C₂¹⁰⁺ at a bond length of 0.5, lowest ³Σu⁺ state: a two-sided bound from Temple's inequality, with a James–Coolidge function

Electrons 1 and 2 move around two fixed nuclei on the z axis: A, of charge 6, at z = −0.25, and B, of charge 6, at z = 0.25. Electron 1's distances from them are a₁ and b₁, electron 2's are a₂ and b₂, u is the distance between the electrons, and ∇ acts on the coordinates of both. E is the lowest level that is unchanged by rotations about the axis and by reflections in planes through it, is odd in z, and is antisymmetric in 1 and 2. In atomic units, without the constant Coulomb energy between A and B,
  H = −∇²/2 + V, with V = −6/a₁ − 6/a₂ − 6/b₁ − 6/b₂ + 1/u.
The task is to bound E from both sides, without a basis set. Proved bounds are rounded outwards at each step, starting from unrounded values, and the window comes from the printed bounds.

Use the prolate spheroidal coordinates λ₁ = (a₁ + b₁)/0.5 and μ₁ = (a₁ − b₁)/0.5, let p₁ = λ₁² − μ₁², and likewise for electron 2, so that V = 1/u − 48λ₁/p₁ − 48λ₂/p₂. The state is a function of λ₁, μ₁, λ₂, μ₂ and u that is antisymmetric in 1 and 2, and odd when μ₁ and μ₂ both change sign. With Δ = ∇²,
  |∇λ₁|² = 16(λ₁² − 1)/p₁, |∇μ₁|² = 16(1 − μ₁²)/p₁, |∇u|² = 2, Δλ₁ = 32λ₁/p₁, Δμ₁ = −32μ₁/p₁, Δu = 4/u,
  ∇λ₁·∇u = (λ₁(p₁ − λ₂² − μ₂² + 16u²) + 2λ₂μ₁μ₂)/(2up₁),
  ∇μ₁·∇u = −(μ₁(−p₁ − λ₂² − μ₂² + 16u²) + 2λ₁λ₂μ₂)/(2up₁),
and likewise with 1 and 2 exchanged. The other products of gradients are 0.

Let E₁ be the next level among states of this form. On these states (H − E)(H − E₁) ≥ 0, as no level lies between. For a trial state with mean ⟨H⟩ < E₁ and variance σ² = ⟨H²⟩ − ⟨H⟩², that gives
  ⟨H⟩ − σ²/(E₁ − ⟨H⟩) ≤ E ≤ ⟨H⟩ (Temple's inequality).
E₁ may be replaced by a proved lower bound that is still above ⟨H⟩, but not by a variational estimate, which is too high. So first bound E₁ from below.

Leaving out the repulsion can only lower each level, and leaves sums of two orbital energies. The two orbitals have opposite angular momenta about the axis, and a larger angular momentum costs more. The lowest such state of this form is 1σg1σu, and every other is at least as high as 1σg2σu, 2σg1σu or 1πu1πg.

To bound the orbital energies from below, let T = (k² − ∇²)/2 for one electron, and let −U be its attraction to the nuclei. By the Birman–Schwinger principle, it has as many levels below −k²/2 as kT⁻¹U has eigenvalues above k. For one nucleus of charge Z, that operator's eigenvalues are Z/n, and its eigenfunctions are the Sturmians of shell n, which are hydrogen-like orbitals that all have the exponent k. Keep the shells n ≤ N on each nucleus, and raise its other eigenvalues to Z/(N + 1). The result is the constant 12/(N + 1) plus an operator of finite rank, whose eigenvalues come from the Sturmians' overlaps, such as (1 + kR) exp(−kR) for two 1s Sturmians a distance R apart. Solving for k, separately for each parity in x, y and z, gives these lower bounds:
  orbital | N = 1 | N = 2 | N = 3
  1σg | −42.06 | −35.44 | −33.84
  2σg | −18.01 | −13.82 | −12.24
  1σu | −38.74 | −29.87 | −27.19
  1πu | −18.01 | −14.64 | −14.09
  2σu | −18.01 | −12.06 | −10.32
  1πg | −18.01 | −10.03 | −8.65
Those for N = 3 were verified in interval arithmetic. They give −44.16 for 1σg2σu, −39.43 for 2σg1σu and −22.74 for 1πu1πg, which proves E₁ ≥ −44.16.

Now take ψ = P exp(−S), with P a polynomial and S = α(λ₁ + λ₂). Then
  Hψ = (WP + ∇S·∇P − ΔP/2) exp(−S), with W = V + ΔS/2 − |∇S|²/2.
If every term of P has a factor 1 + u/2 or u², the term P/u cancels from Hψ, which simplifies the integrals, though a triplet's exact cusp would need 1 + u/4. The variance is the mean square of Hψ/ψ − ⟨H⟩, the deviation of the local energy. The tables of regions show where that is large, but do not steer the search. Each round screens the unused terms in a fixed list of 48, with rough integrals and exponents. It shortlists the three that look best and, at random, up to three that look poorer, optimizes these more accurately, and keeps whichever gives the least σ². From round 4 on, it also keeps the runner-up, not counting near-ties, if that cuts σ² by a further 12% or so. For each state that is kept, P is optimized again after S is rounded. These rounds are only computed, and the last state is then treated rigorously.

Start with S = 1.7(λ₁ + λ₂) and P = (1 + u/2)(μ₁ − μ₂).
Then ⟨H⟩ ≈ −54.2 and σ² ≈ 150. Temple's correction is about 150/10 ≈ 15.

Round 1. Of five regions, which may overlap, these have the largest shares of the variance:
  region | probability | share of σ² | mean deviation there
  an electron within 0.05 of a nucleus | 4% | 51% | −25
  μ₁μ₂ > 0.4 | 1% | 13% | 2
  μ₁μ₂ < −0.4 | 34% | 56% | −8
With the parameters that minimize σ² for each shortlisted term:
  term | its coefficient | ⟨H⟩ | σ²
  u²(λ₁λ₂μ₁ − λ₁λ₂μ₂) | 4.1 | −54.78 | 107
  (1 + u/2)(μ₁²μ₂ − μ₁μ₂²) | −1.1 | −55.40 | 50.7
  u³(μ₁³ − μ₂³) | 2.6 | −54.98 | 85.4
  (1 + u/2)(λ₂³μ₁ − λ₁³μ₂) | no gain (meaning under about 1%)
  (1 + u/2)(λ₂μ₁²μ₂ − λ₁μ₁μ₂²) | −0.64 | −55.52 | 54.9
  (1 + u/2)(λ₁μ₁³μ₂² − λ₂μ₁²μ₂³) | 0.73 | −55.52 | 57.6
Keep (1 + u/2)(μ₁²μ₂ − μ₁μ₂²). Rounded, S = 1.7(λ₁ + λ₂) and P = (1 + u/2)(μ₁ − μ₂ − (μ₁²μ₂ − μ₁μ₂²)).
Then ⟨H⟩ ≈ −55.44 and σ² ≈ 52. Temple's correction is about 52/11 ≈ 4.7.

Round 2. Of five regions, which may overlap, these have the largest shares of the variance:
  region | probability | share of σ² | mean deviation there
  an electron within 0.05 of a nucleus | 5% | 31% | −11
  μ₁μ₂ > 0.4 | under 0.5% | 13% | −50
  μ₁μ₂ < −0.4 | 50% | 33% | −1
With the parameters that minimize σ² for each shortlisted term:
  term | its coefficient | ⟨H⟩ | σ²
  u²(λ₁μ₁²μ₂ − λ₂μ₁μ₂²) | −0.68 | −55.32 | 47.0
  (1 + u/2)(λ₁²μ₁³ − λ₂²μ₂³) | 0.26 | −55.88 | 22.4
  (1 + u/2)(λ₁μ₁³ − λ₂μ₂³) | 0.38 | −55.90 | 15.9
  (1 + u/2)(λ₁λ₂²μ₁ − λ₁²λ₂μ₂) | no gain
  (1 + u/2)(μ₁³μ₂² − μ₁²μ₂³) | 0.57 | −55.59 | 32.0
  (1 + u/2)(μ₁³ − μ₂³) | 0.35 | −55.72 | 22.7
Keep (1 + u/2)(λ₁μ₁³ − λ₂μ₂³). Rounded, S = 1.8(λ₁ + λ₂) and P = (1 + u/2)(μ₁ − μ₂ − 1.3(μ₁²μ₂ − μ₁μ₂²) + 0.4(λ₁μ₁³ − λ₂μ₂³)).
Then ⟨H⟩ ≈ −55.90 and σ² ≈ 16. Temple's correction is about 16/12 ≈ 1.3.

Round 3. Of five regions, which may overlap, these have the largest shares of the variance:
  region | probability | share of σ² | mean deviation there
  an electron within 0.05 of a nucleus | 5% | 29% | within ±0.5
  μ₁μ₂ > 0.4 | 1% | 23% | −6
  μ₁μ₂ < −0.4 | 52% | 32% | 0.5
With the parameters that minimize σ² for each shortlisted term:
  term | its coefficient | ⟨H⟩ | σ²
  (1 + u/2)(λ₂μ₁⁴μ₂ − λ₁μ₁μ₂⁴) | −0.19 | −55.96 | 9.86
  (1 + u/2)(λ₂μ₁ − λ₁μ₂) | −0.20 | −55.98 | 13.3
  u²(μ₁⁴μ₂ − μ₁μ₂⁴) | −0.99 | −55.90 | 10.6
  (1 + u/2)(λ₁²μ₁³ − λ₂²μ₂³) | no gain
  u²(λ₁μ₁ − λ₂μ₂) | −0.17 | −55.90 | 15.5
  (1 + u/2)(μ₁⁴μ₂³ − μ₁³μ₂⁴) | −0.36 | −55.93 | 9.44
Keep (1 + u/2)(μ₁⁴μ₂³ − μ₁³μ₂⁴). Rounded, S = 1.75(λ₁ + λ₂) and P = (1 + u/2)(μ₁ − μ₂ − (μ₁²μ₂ − μ₁μ₂²) + 0.3(λ₁μ₁³ − λ₂μ₂³) − 0.4(μ₁⁴μ₂³ − μ₁³μ₂⁴)).
Then ⟨H⟩ ≈ −55.93 and σ² ≈ 9.7. Temple's correction is about 9.7/12 ≈ 0.81.

Round 4. Of five regions, which may overlap, these have the largest shares of the variance:
  region | probability | share of σ² | mean deviation there
  u < 0.2 | 1% | 14% | −7
  an electron within 0.05 of a nucleus | 5% | 23% | within ±0.5
  μ₁μ₂ > 0.4 | under 0.5% | 42% | −10
With the parameters that minimize σ² for each shortlisted term:
  term | its coefficient | ⟨H⟩ | σ²
  u²(λ₁μ₁³ − λ₂μ₂³) | −0.25 | −55.95 | 8.96
  (1 + u/2)(λ₂μ₁ − λ₁μ₂) | −0.21 | −56.03 | 6.04
  u²(λ₁μ₁²μ₂ − λ₂μ₁μ₂²) | 0.12 | −55.94 | 9.34
  (1 + u/2)(λ₁μ₁²μ₂ − λ₂μ₁μ₂²) | 0.41 | −56.00 | 6.51
One more, within 2% of the best, is left out of the table.
The table's best two together give σ² ≈ 4.92.
Keep (1 + u/2)(λ₂μ₁ − λ₁μ₂) and (1 + u/2)(λ₁μ₁²μ₂ − λ₂μ₁μ₂²). Rounded, S = 1.68(λ₁ + λ₂) and P = (1 + u/2)(μ₁ − μ₂ − (μ₁²μ₂ − μ₁μ₂²) + 0.24(λ₁μ₁³ − λ₂μ₂³) − 0.3(μ₁⁴μ₂³ − μ₁³μ₂⁴) − 0.16(λ₂μ₁ − λ₁μ₂) + 0.2(λ₁μ₁²μ₂ − λ₂μ₁μ₂²)).
Then ⟨H⟩ ≈ −56.06 and σ² ≈ 5.0. Temple's correction is about 5.0/12 ≈ 0.42.

Round 5. Of five regions, which may overlap, these have the largest shares of the variance:
  region | probability | share of σ² | mean deviation there
  an electron within 0.05 of a nucleus | 5% | 23% | −0.2
  μ₁μ₂ > 0.4 | 1% | 22% | −3
  μ₁μ₂ < −0.4 | 51% | 22% | 0.1
With the parameters that minimize σ² for each shortlisted term:
  term | its coefficient | ⟨H⟩ | σ²
  (1 + u/2)(λ₁μ₁⁴μ₂ − λ₂μ₁μ₂⁴) | −0.051 | −56.06 | 4.73
  (1 + u/2)(λ₁³μ₁ − λ₂³μ₂) | −0.0043 | −56.06 | 4.77
  (1 + u/2)(λ₁²μ₁³ − λ₂²μ₂³) | −0.071 | −56.08 | 3.66
  (1 + u/2)(λ₂μ₁²μ₂ − λ₁μ₁μ₂²) | −0.20 | −56.07 | 3.77
  u³(λ₁μ₁ − λ₂μ₂) | −0.036 | −56.06 | 4.85
  (1 + u/2)(λ₂²μ₁²μ₂ − λ₁²μ₁μ₂²) | −0.049 | −56.07 | 4.08
Keep (1 + u/2)(λ₁²μ₁³ − λ₂²μ₂³). Rounded, S = 1.62(λ₁ + λ₂) and P = (1 + u/2)(μ₁ − μ₂ − (μ₁²μ₂ − μ₁μ₂²) + 0.3(λ₁μ₁³ − λ₂μ₂³) − 0.24(μ₁⁴μ₂³ − μ₁³μ₂⁴) − 0.2(λ₂μ₁ − λ₁μ₂) + 0.25(λ₁μ₁²μ₂ − λ₂μ₁μ₂²) − 0.07(λ₁²μ₁³ − λ₂²μ₂³)).
Then ⟨H⟩ ≈ −56.08 and σ² ≈ 3.7. Temple's correction is about 3.7/12 ≈ 0.31.

Round 6. With the parameters that minimize σ² for each shortlisted term:
  term | its coefficient | ⟨H⟩ | σ²
  (1 + u/2)(μ₁³μ₂² − μ₁²μ₂³) | no gain
  (1 + u/2)(λ₁³μ₁ − λ₂³μ₂) | 0.0051 | −56.08 | 3.49
  (1 + u/2)(λ₂²μ₁³ − λ₁²μ₂³) | −0.015 | −56.08 | 3.19
  (1 + u/2)(λ₂μ₁⁴μ₂ − λ₁μ₁μ₂⁴) | −0.043 | −56.08 | 3.22
  (1 + u/2)(λ₁λ₂μ₁³ − λ₁λ₂μ₂³) | −0.051 | −56.08 | 3.12
Keep (1 + u/2)(λ₁λ₂μ₁³ − λ₁λ₂μ₂³). Rounded, S = 1.6(λ₁ + λ₂) and P = (1 + u/2)(μ₁ − μ₂ − 1.1(μ₁²μ₂ − μ₁μ₂²) + 0.41(λ₁μ₁³ − λ₂μ₂³) − 0.25(μ₁⁴μ₂³ − μ₁³μ₂⁴) − 0.18(λ₂μ₁ − λ₁μ₂) + 0.3(λ₁μ₁²μ₂ − λ₂μ₁μ₂²) − 0.08(λ₁²μ₁³ − λ₂²μ₂³) − 0.05(λ₁λ₂μ₁³ − λ₁λ₂μ₂³)).
Then ⟨H⟩ ≈ −56.08 and σ² ≈ 3.2. Temple's correction is about 3.2/12 ≈ 0.27.

Round 7. Of five regions, which may overlap, these have the largest shares of the variance:
  region | probability | share of σ² | mean deviation there
  an electron within 0.05 of a nucleus | 5% | 20% | −0.3
  an electron over 0.5 from both nuclei | 6% | 14% | −0.4
  μ₁μ₂ < −0.4 | 50% | 28% | within ±0.05
With the parameters that minimize σ² for each shortlisted term:
  term | its coefficient | ⟨H⟩ | σ²
  u²(λ₁μ₁²μ₂ − λ₂μ₁μ₂²) | −0.11 | −56.09 | 2.94
  (1 + u/2)(λ₁²λ₂μ₁ − λ₁λ₂²μ₂) | 0.011 | −56.09 | 2.77
  u²(μ₁⁴μ₂ − μ₁μ₂⁴) | −0.27 | −56.09 | 2.78
  (1 + u/2)(λ₂μ₁⁴μ₂ − λ₁μ₁μ₂⁴) | −0.043 | −56.09 | 2.71
  (1 + u/2)(μ₁³ − μ₂³) | 0.081 | −56.09 | 2.97
  (1 + u/2)(λ₂³μ₁ − λ₁³μ₂) | 0.0036 | −56.09 | 3.03
The table's best two together give σ² ≈ 2.29.
Keep (1 + u/2)(λ₂μ₁⁴μ₂ − λ₁μ₁μ₂⁴) and (1 + u/2)(λ₁²λ₂μ₁ − λ₁λ₂²μ₂). Rounded, S = 1.63(λ₁ + λ₂) and P = (1 + u/2)(μ₁ − μ₂ − (μ₁²μ₂ − μ₁μ₂²) + 0.45(λ₁μ₁³ − λ₂μ₂³) − 0.2(μ₁⁴μ₂³ − μ₁³μ₂⁴) − 0.2(λ₂μ₁ − λ₁μ₂) + 0.23(λ₁μ₁²μ₂ − λ₂μ₁μ₂²) − 0.1(λ₁²μ₁³ − λ₂²μ₂³) − 0.06(λ₁λ₂μ₁³ − λ₁λ₂μ₂³) − 0.05(λ₂μ₁⁴μ₂ − λ₁μ₁μ₂⁴) + 0.012(λ₁²λ₂μ₁ − λ₁λ₂²μ₂)).
Then ⟨H⟩ ≈ −56.09 and σ² ≈ 2.4. Temple's correction is about 2.4/12 ≈ 0.20.

Round 8. With the parameters that minimize σ² for each shortlisted term:
  term | its coefficient | ⟨H⟩ | σ²
  (1 + u/2)(μ₁⁴μ₂ − μ₁μ₂⁴) | no gain
  (1 + u/2)(μ₁³μ₂² − μ₁²μ₂³) | 0.16 | −56.10 | 1.86
  u²(λ₁μ₁²μ₂ − λ₂μ₁μ₂²) | −0.059 | −56.09 | 2.24
  u³(λ₁μ₁ − λ₂μ₂) | −0.034 | −56.09 | 2.25
  u²(μ₁ − μ₂) | −0.27 | −56.10 | 1.93
  (1 + u/2)(λ₁μ₁³μ₂² − λ₂μ₁²μ₂³) | 0.089 | −56.10 | 1.95
The table's best two together give σ² ≈ 1.52.
Keep (1 + u/2)(μ₁³μ₂² − μ₁²μ₂³) and u²(μ₁ − μ₂). Rounded, S = 1.63(λ₁ + λ₂) and P = (1 + u/2)(μ₁ − μ₂ − 0.95(μ₁²μ₂ − μ₁μ₂²) + 0.45(λ₁μ₁³ − λ₂μ₂³) − 0.07(μ₁⁴μ₂³ − μ₁³μ₂⁴) − 0.17(λ₂μ₁ − λ₁μ₂) + 0.2(λ₁μ₁²μ₂ − λ₂μ₁μ₂²) − 0.09(λ₁²μ₁³ − λ₂²μ₂³) − 0.07(λ₁λ₂μ₁³ − λ₁λ₂μ₂³) − 0.08(λ₂μ₁⁴μ₂ − λ₁μ₁μ₂⁴) + 0.019(λ₁²λ₂μ₁ − λ₁λ₂²μ₂) + 0.16(μ₁³μ₂² − μ₁²μ₂³)) − 0.3u²(μ₁ − μ₂).
Then ⟨H⟩ ≈ −56.10 and σ² ≈ 1.5. Temple's correction is about 1.5/12 ≈ 0.13.

Round 9. Of five regions, which may overlap, these have the largest shares of the variance:
  region | probability | share of σ² | mean deviation there
  an electron within 0.05 of a nucleus | 5% | 22% | −0.2
  an electron over 0.5 from both nuclei | 6% | 20% | −0.2
  μ₁μ₂ < −0.4 | 50% | 27% | 0.1
With the parameters that minimize σ² for each shortlisted term:
  term | its coefficient | ⟨H⟩ | σ²
  u²(λ₁μ₁²μ₂ − λ₂μ₁μ₂²) | −0.052 | −56.10 | 1.49
  (1 + u/2)(λ₁²μ₁²μ₂ − λ₂²μ₁μ₂²) | −0.035 | −56.11 | 1.46
  u²(λ₁μ₁ − λ₂μ₂) | no gain
  (1 + u/2)(λ₁²μ₁ − λ₂²μ₂) | 0.036 | −56.11 | 1.36
  (1 + u/2)(λ₂μ₁³μ₂² − λ₁μ₁²μ₂³) | −0.085 | −56.10 | 1.39
One more, within 2% of the best, is left out of the table.
Keep (1 + u/2)(λ₁²μ₁ − λ₂²μ₂). Rounded, S = 1.65(λ₁ + λ₂) and P = (1 + u/2)(μ₁ − μ₂ − (μ₁²μ₂ − μ₁μ₂²) + 0.5(λ₁μ₁³ − λ₂μ₂³) − 0.06(μ₁⁴μ₂³ − μ₁³μ₂⁴) − 0.14(λ₂μ₁ − λ₁μ₂) + 0.2(λ₁μ₁²μ₂ − λ₂μ₁μ₂²) − 0.12(λ₁²μ₁³ − λ₂²μ₂³) − 0.07(λ₁λ₂μ₁³ − λ₁λ₂μ₂³) − 0.1(λ₂μ₁⁴μ₂ − λ₁μ₁μ₂⁴) + 0.01(λ₁²λ₂μ₁ − λ₁λ₂²μ₂) + 0.2(μ₁³μ₂² − μ₁²μ₂³) + 0.036(λ₁²μ₁ − λ₂²μ₂)) − 0.3u²(μ₁ − μ₂).
Then ⟨H⟩ ≈ −56.10 and σ² ≈ 1.4. Temple's correction is about 1.4/12 ≈ 0.12.

Round 10. With the parameters that minimize σ² for each shortlisted term:
  term | its coefficient | ⟨H⟩ | σ²
  u³(μ₁³ − μ₂³) | no gain
  (1 + u/2)(λ₁λ₂μ₁²μ₂ − λ₁λ₂μ₁μ₂²) | −0.10 | −56.107 | 1.08
  (1 + u/2)(λ₂²μ₁²μ₂ − λ₁²μ₁μ₂²) | −0.043 | −56.104 | 1.17
  (1 + u/2)(λ₂²μ₁³ − λ₁²μ₂³) | no gain
  (1 + u/2)(λ₂μ₁²μ₂ − λ₁μ₁μ₂²) | −1.2 | −56.111 | 0.762
Keep (1 + u/2)(λ₂μ₁²μ₂ − λ₁μ₁μ₂²). Rounded, S = 2(λ₁ + λ₂) and P = (1 + u/2)(μ₁ − μ₂ + 0.05(μ₁²μ₂ − μ₁μ₂²) + 0.68(λ₁μ₁³ − λ₂μ₂³) − 0.13(μ₁⁴μ₂³ − μ₁³μ₂⁴) + 0.27(λ₂μ₁ − λ₁μ₂) − 0.35(λ₁μ₁²μ₂ − λ₂μ₁μ₂²) − 0.16(λ₁²μ₁³ − λ₂²μ₂³) + 0.08(λ₁λ₂μ₁³ − λ₁λ₂μ₂³) − 0.23(λ₂μ₁⁴μ₂ − λ₁μ₁μ₂⁴) + 0.07(λ₁²λ₂μ₁ − λ₁λ₂²μ₂) + 0.4(μ₁³μ₂² − μ₁²μ₂³) + 0.31(λ₁²μ₁ − λ₂²μ₂) − 1.03(λ₂μ₁²μ₂ − λ₁μ₁μ₂²)) − 1.3u²(μ₁ − μ₂).
Then ⟨H⟩ ≈ −56.110 and σ² ≈ 0.78. Temple's correction is about 0.78/12 ≈ 0.065.

Round 11. Of five regions, which may overlap, these have the largest shares of the variance:
  region | probability | share of σ² | mean deviation there
  an electron within 0.05 of a nucleus | 5% | 19% | 0.4
  μ₁μ₂ > 0.4 | 1% | 19% | −1.9
  μ₁μ₂ < −0.4 | 50% | 22% | 0.1
With the parameters that minimize σ² for each shortlisted term:
  term | its coefficient | ⟨H⟩ | σ²
  (1 + u/2)(λ₁μ₁⁴μ₂ − λ₂μ₁μ₂⁴) | −0.065 | −56.111 | 0.754
  (1 + u/2)(μ₁³ − μ₂³) | −0.12 | −56.111 | 0.730
  (1 + u/2)(λ₁μ₁ − λ₂μ₂) | 0.36 | −56.112 | 0.610
  (1 + u/2)(λ₁³μ₁ − λ₂³μ₂) | −0.040 | −56.112 | 0.623
One more, within 2% of the best, is left out of the table.
Keep (1 + u/2)(λ₁μ₁ − λ₂μ₂). Rounded, S = 2(λ₁ + λ₂) and P = (1 + u/2)(μ₁ − μ₂ − 0.05(μ₁²μ₂ − μ₁μ₂²) + 0.82(λ₁μ₁³ − λ₂μ₂³) − 0.15(μ₁⁴μ₂³ − μ₁³μ₂⁴) + 0.34(λ₂μ₁ − λ₁μ₂) − 0.4(λ₁μ₁²μ₂ − λ₂μ₁μ₂²) − 0.19(λ₁²μ₁³ − λ₂²μ₂³) + 0.1(λ₁λ₂μ₁³ − λ₁λ₂μ₂³) − 0.29(λ₂μ₁⁴μ₂ − λ₁μ₁μ₂⁴) + 0.09(λ₁²λ₂μ₁ − λ₁λ₂²μ₂) + 0.5(μ₁³μ₂² − μ₁²μ₂³) + 0.24(λ₁²μ₁ − λ₂²μ₂) − 1.2(λ₂μ₁²μ₂ − λ₁μ₁μ₂²) + 0.36(λ₁μ₁ − λ₂μ₂)) − 1.6u²(μ₁ − μ₂).
Then ⟨H⟩ ≈ −56.112 and σ² ≈ 0.62. Temple's correction is about 0.62/12 ≈ 0.052.

Round 12. With the parameters that minimize σ² for each shortlisted term:
  term | its coefficient | ⟨H⟩ | σ²
  u³(μ₁³ − μ₂³) | 0.54 | −56.112 | 0.582
  (1 + u/2)(μ₁³ − μ₂³) | 0.54 | −56.114 | 0.518
  u²(μ₁⁴μ₂ − μ₁μ₂⁴) | −0.64 | −56.113 | 0.564
  (1 + u/2)(λ₂²μ₁³ − λ₁²μ₂³) | no gain
  (1 + u/2)(λ₁λ₂²μ₁ − λ₁²λ₂μ₂) | −0.045 | −56.114 | 0.562
Keep (1 + u/2)(μ₁³ − μ₂³). Rounded, S = 1.9(λ₁ + λ₂) and P = (1 + u/2)(μ₁ − μ₂ − 0.75(μ₁²μ₂ − μ₁μ₂²) + 0.33(λ₁μ₁³ − λ₂μ₂³) − 0.2(μ₁⁴μ₂³ − μ₁³μ₂⁴) + 0.2(λ₂μ₁ − λ₁μ₂) − 0.16(λ₁μ₁²μ₂ − λ₂μ₁μ₂²) − 0.0004(λ₁²μ₁³ − λ₂²μ₂³) + 0.01(λ₁λ₂μ₁³ − λ₁λ₂μ₂³) − 0.28(λ₂μ₁⁴μ₂ − λ₁μ₁μ₂⁴) + 0.04(λ₁²λ₂μ₁ − λ₁λ₂²μ₂) + 0.5(μ₁³μ₂² − μ₁²μ₂³) + 0.05(λ₁²μ₁ − λ₂²μ₂) − 0.95(λ₂μ₁²μ₂ − λ₁μ₁μ₂²) + 0.9(λ₁μ₁ − λ₂μ₂) + 0.48(μ₁³ − μ₂³)) − 1.6u²(μ₁ − μ₂).
Then ⟨H⟩ ≈ −56.114 and σ² ≈ 0.53. Temple's correction is about 0.53/12 ≈ 0.044.
One more round still finds a gain, but only 12 rounds were planned, so stop here.

For the last state kept, Neumann's expansion of 1/u reduces the integrals to one dimension, where they were enclosed in interval arithmetic. One term of (Hψ)² has a factor 1/u², which that expansion can't treat. It is the square of a vector's component along the line between the electrons, and where they are close it was bounded by the whole vector's square, which adds a little to the variance. The result is ⟨H⟩ ≈ −56.11403 and σ² ≤ 0.546. Temple's correction is at most 0.546/11.9 ≤ 0.0459, which proves −56.1600 ≤ E ≤ −56.1140, a window of 0.046.